A nuclear rotor with a frozen quasiparticle at spin 13/2: bounds from sums of squares

A rigid core with rotational constants a_k = 2, 1, 6 carries a fixed angular momentum j = (0, 0, 9/2). Its energy is Σ a_k (S_k − j_k)², less the constant 121.5. On the 14 states of S = 13/2, with [S_x, S_y] = iS_z,
H = 2 S_x² + S_y² + 6 S_z² − 54 S_z.
Bound the lowest eigenvalue E.

Bounds are rounded outwards (lower ones down, upper ones up). Gaps and percentages come from the printed numbers, unless stated otherwise.

A coherent state along the unit vector n has ⟨S_x²⟩ = 39 n_x² + 3.25, so ⟨H⟩ = 78 n_x² + 39 n_y² + 234 n_z² − 351 n_z + 29.25. At n = (0, 0.436, √0.809904), E ≤ −89.6999. At the unrounded minimum the curvatures of ⟨H⟩/S are 11.40 and 12.00, so harmonic fluctuations would lower its −89.70000 by (√12.00 − √11.40)²/4, to −89.70192 (uncertified). With m the projection on the unrounded best n, the states m = 11/2 and 9/2 lie 11.7 and 29.6 above m = 13/2, and |⟨13/2|H|9/2⟩| ≈ 0.221. Mixing m ≥ 9/2 gives E ≤ −89.70225, m ≥ 5/2 gives E ≤ −89.70664 and m ≥ −3/2 gives E ≤ −89.78357.

Berezin–Lieb. H is an integral over coherent-state projectors, which resolve the identity, of a function found by S_x → 7.5 n_x and S_x² → 7.5·8 n_x² − 3.75. So E is at least that function's minimum on the sphere. The function is 120 n_x² + 60 n_y² + 360 n_z² − 405 n_z − 33.75. Adding −60 (n² − 1) and completing squares, E ≥ −33.75 + 60 − 202.5²/300 ≥ −110.4375.

Real squares. Adding −1 times the Casimir S_x² + S_y² + S_z² = 48.75 gives H − 48.75 = S_x² + 5 S_z² − 54 S_z. Completing each square, E ≥ 48.75 − 27²/5 ≥ −97.0500. Equality would need the sharp values S_x = 0 and S_z = 5.4, against ΔS_x ΔS_y ≥ |⟨S_z⟩|/2 = 2.7.

Complex squares are positive too, and bring in the commutators:
A = 1.019 S_x + 0.139 iS_y, A†A = 1.038361 S_x² + 0.019321 S_y² − 0.141641 S_z,
B = 5.019 S_z − 26.9305, B†B = 25.190361 S_z² − 270.328359 S_z + 725.25183025.
With −0.981 times the Casimir,
H − 47.82375 = 1.019 S_x² + 0.019 S_y² + 5.019 S_z² − 54 S_z = A†A/1.019 + B†B/5.019 + r S_y² − 26.9305²/5.019,
where r = 0.019 − 0.139²/1.019 ≈ 3.9×10⁻⁵ > 0. So E ≥ 47.82375 − 26.9305²/5.019 ≥ −96.6776.

Diagonalization gives E ≤ −89.793056, which is about 0.0931 below the best coherent state's −89.70000. Gaps are shares of that 0.0931. The ground state's unrounded moments give ⟨A†A/1.019⟩ ≈ 0.73, ⟨B†B/5.019⟩ ≈ 6.2 and ⟨r S_y²⟩ ≈ 0.00036. The harmonic estimate is too high by 98%. The best sums of squares of polynomials of degree d in the spin give these bounds, beside the (uncertified) moments of their dual solutions. Each row has its own certificate, which isn't printed, so d = 1 can beat the rounded squares above.
d | operators | E ≥ | gap | ⟨S_x²⟩ | ⟨S_y²⟩ | ⟨S_z²⟩ | ⟨S_z⟩ | time
1 | 4 | −96.676737 | 7394% | 0.37 | 19.59 | 28.79 | 5.37 | 20 ms
2 | 9 | −89.793529 | 0.51% | 1.37 | 9.15 | 38.23 | 6.13 | 60 ms
3 | 16 | −89.793059 | 0.0032% | 1.38 | 9.15 | 38.22 | 6.13 | 0.2 s
exact | – | −89.793057 | – | 1.38 | 9.15 | 38.22 | 6.13 | –

For other spins, with the linear terms multiplied by S/6.5, the energy, that scale and each method's gap are below. The row S = 13/2 uses the figures above, and the others unrounded ones.
S | E ≤ | scale | Berezin–Lieb | real squares | d = 1 | d = 2
3 | −16.5375 | 0.268 | 4130% | 940% | 839% | ≤0.01%
13/2 | −89.7930 | 0.0931 | 22174% | 7795% | 7394% | 0.51%
13 | −385.9096 | 0.382 | 9741% | 4006% | 3889% | 60%
26 | −1599.0717 | 0.531 | 13253% | 5980% | 5887% | 83%